Counting the levels of a Coulomb potential with an exponential core

In the continuum in three dimensions, H = −½∇² + V(r) in atomic units, with V(r) = −1/r + 2e^(−2r). For E = −0.008, −0.014 and −0.03, limit the number N(ℓ) of levels below E with angular momentum ℓ, and the total Σ(2ℓ + 1)N(ℓ).

Limits and their constants are rounded outwards to the digits shown (lower ones down, upper ones up), before being turned into whole counts; bounds on q may have an extra margin. The tables' limits and the percentages come from the printed numbers.

In t = ln r, N(ℓ) counts the levels of −d²/dt² − q below −λ², where λ = ℓ + ½ and q = r²(E − V)/0.5. At E = −0.008, q = 2r − 0.016r² − 4r²e^(−2r), which peaks at r ≈ 62 and vanishes at 125. As q ≤ 62.51 ≤ 8.5², only ℓ ≤ 7 can count (Hardy). Each nodal interval needs its own share of ∫q₊^p dt, where q₊ = max(q, 0) (Bargmann for p = 1, otherwise Glaser–Martin–Grosse–Thirring):
∫q₊ dt ≈ 124.00, times 1/2, gives N ≤ 62.01/λ
∫q₊² dt ≈ 5204.8, times 3/16, gives N ≤ 975.9/λ³
∫q₊⁴ dt ≈ 1.3951×10⁷, times 945/8192, gives N ≤ 1610000/λ⁷
∫√q₊ dt ≈ 24.357, times 2/π, gives N ≤ 15.51, as V is monotonic (Calogero–Cohn)
Solvable wells in t, with y ∝ r^b, give both limits. Morse's c + A(2y − y²) has ⌈(√A − √(λ² − c))/|b| − ½⌉ levels. A negative count means none. Interval arithmetic proves:
(a) Aimed at ℓ = 0, y = r/62 allows q ≥ −0.55 + 62(2y − y²), so N ≥ ⌈7.374 − √(λ² + 0.55)⌉.
(b) Aimed at ℓ = 5, y = r/62 allows q ≤ 1.99 + 61(2y − y²), so N ≤ ⌈7.311 − √(λ² − 1.99)⌉ for λ² > 1.99.
(c) Aimed at ℓ = 0, y = r/68 allows q ≤ 69(2y − y²), so N ≤ ⌈7.807 − λ⌉.
The table has the three integral limits that depend on λ, which are to be rounded down, and the lettered ones, which are to be rounded up. Then come the range that all the limits prove, Calogero and Cohn's included, and the true N from a validated node count.
ℓ | p=1 | p=2 | p=4 | (a) | (b) | (c) | proved | N
0 | 124.1 | 7810 | 207000000 | 6.47 | none | 7.31 | 7–8 | 7
1 | 41.4 | 290 | 94300 | 5.70 | 6.81 | 6.31 | 6–7 | 6
2 | 24.9 | 62.5 | 2640 | 4.76 | 5.25 | 5.31 | 5–6 | 5
3 | 17.8 | 22.8 | 251 | 3.79 | 4.11 | 4.31 | 4–5 | 4
4 | 13.8 | 10.8 | 43.1 | 2.81 | 3.04 | 3.31 | 3–4 | 3
5 | 11.3 | 5.87 | 10.6 | 1.82 | 1.995 | 2.31 | 2 | 2
6 | 9.54 | 3.56 | 3.29 | 0.83 | 0.97 | 1.31 | 1 | 1
7 | 8.27 | 2.32 | 1.21 | −0.17 | −0.05 | 0.31 | 0 | 0
The total, 140, is bracketed by 7 + 18 + 25 + 28 + 27 + 22 + 13 = 140 and 8 + 21 + 30 + 35 + 36 + 22 + 13 = 165. For ℓ ≤ 7, Bargmann alone allows 961, and all the integrals 439. Numerically, as λ rises from ½, N drops at λ ≈ 1.32, 2.40, 3.41, 4.41, 5.41, 6.41 and 7.41. These have Σλ ≈ 30.77 and Σλ³ ≈ 970.1, which are 50% and 99% of their Lieb–Thirring limits, 62.01 and 975.9.

At E = −0.014, q = 2r − 0.028r² − 4r²e^(−2r), which peaks at r ≈ 36 and vanishes at 71.4. As q ≤ 35.72 ≤ 6.5², only ℓ ≤ 5 can count. The integrals are about 70.429, 1697.1, 1487400 and 18.294, so N ≤ 35.22/λ, 318.3/λ³, 171600/λ⁷ and 11.65.
(a) Aimed at ℓ = 4, y = r/36 allows q ≥ −1.41 + 37(2y − y²), so N ≥ ⌈5.582 − √(λ² + 1.41)⌉.
(b) Aimed at ℓ = 0, y = r/33 allows q ≥ −0.61 + 34(2y − y²), so N ≥ ⌈5.330 − √(λ² + 0.61)⌉.
(c) Aimed at ℓ = 0, y = r/36 allows q ≤ 36(2y − y²), so N ≤ ⌈5.500 − λ⌉.
ℓ | p=1 | p=2 | p=4 | (a) | (b) | (c) | proved | N
0 | 70.5 | 2550 | 22000000 | 4.29 | 4.40 | 5.00 | 5 | 5
1 | 23.5 | 94.4 | 10100 | 3.66 | 3.63 | 4.00 | 4 | 4
2 | 14.1 | 20.4 | 282 | 2.81 | 2.71 | 3.00 | 3 | 3
3 | 10.1 | 7.43 | 26.7 | 1.88 | 1.74 | 2.00 | 2 | 2
4 | 7.83 | 3.50 | 4.60 | 0.92 | 0.76 | 1.00 | 1 | 1
5 | 6.41 | 1.92 | 1.13 | −0.05 | −0.23 | 0.00 | 0 | 0
The total is exactly 5 + 12 + 15 + 14 + 9 = 55.

At E = −0.03, q = 2r − 0.06r² − 4r²e^(−2r), which peaks at r ≈ 17 and vanishes at 33.3. As q ≤ 16.67 ≤ 4.5², only ℓ ≤ 3 can count. The integrals are about 32.333, 366.93, 70480 and 12.341, so N ≤ 16.17/λ, 68.80/λ³, 8131/λ⁷ and 7.86.
(a) Aimed at ℓ = 2, y = r/17 allows q ≥ −1.52 + 18(2y − y²), so N ≥ ⌈3.742 − √(λ² + 1.52)⌉.
(b) Aimed at ℓ = 0, y = r/15 allows q ≥ −0.67 + 16(2y − y²), so N ≥ ⌈3.500 − √(λ² + 0.67)⌉.
(c) Aimed at ℓ = 0, y = r/17 allows q ≤ 17(2y − y²), so N ≤ ⌈3.624 − λ⌉.
ℓ | p=1 | p=2 | p=4 | (a) | (b) | (c) | proved | N
0 | 32.4 | 551 | 1050000 | 2.41 | 2.54 | 3.13 | 3–4 | 3
1 | 10.8 | 20.4 | 476 | 1.80 | 1.79 | 2.13 | 2–3 | 3
2 | 6.47 | 4.41 | 13.4 | 0.95 | 0.86 | 1.13 | 1–2 | 2
3 | 4.62 | 1.61 | 1.27 | 0.03 | −0.10 | 0.13 | 1 | 1
The total, 29, is bracketed by 3 + 6 + 5 + 7 = 21 and 4 + 9 + 10 + 7 = 30.

Where the rounded working above lands on a short decimal, the bound is taken one unit further out, to allow for the digits not shown.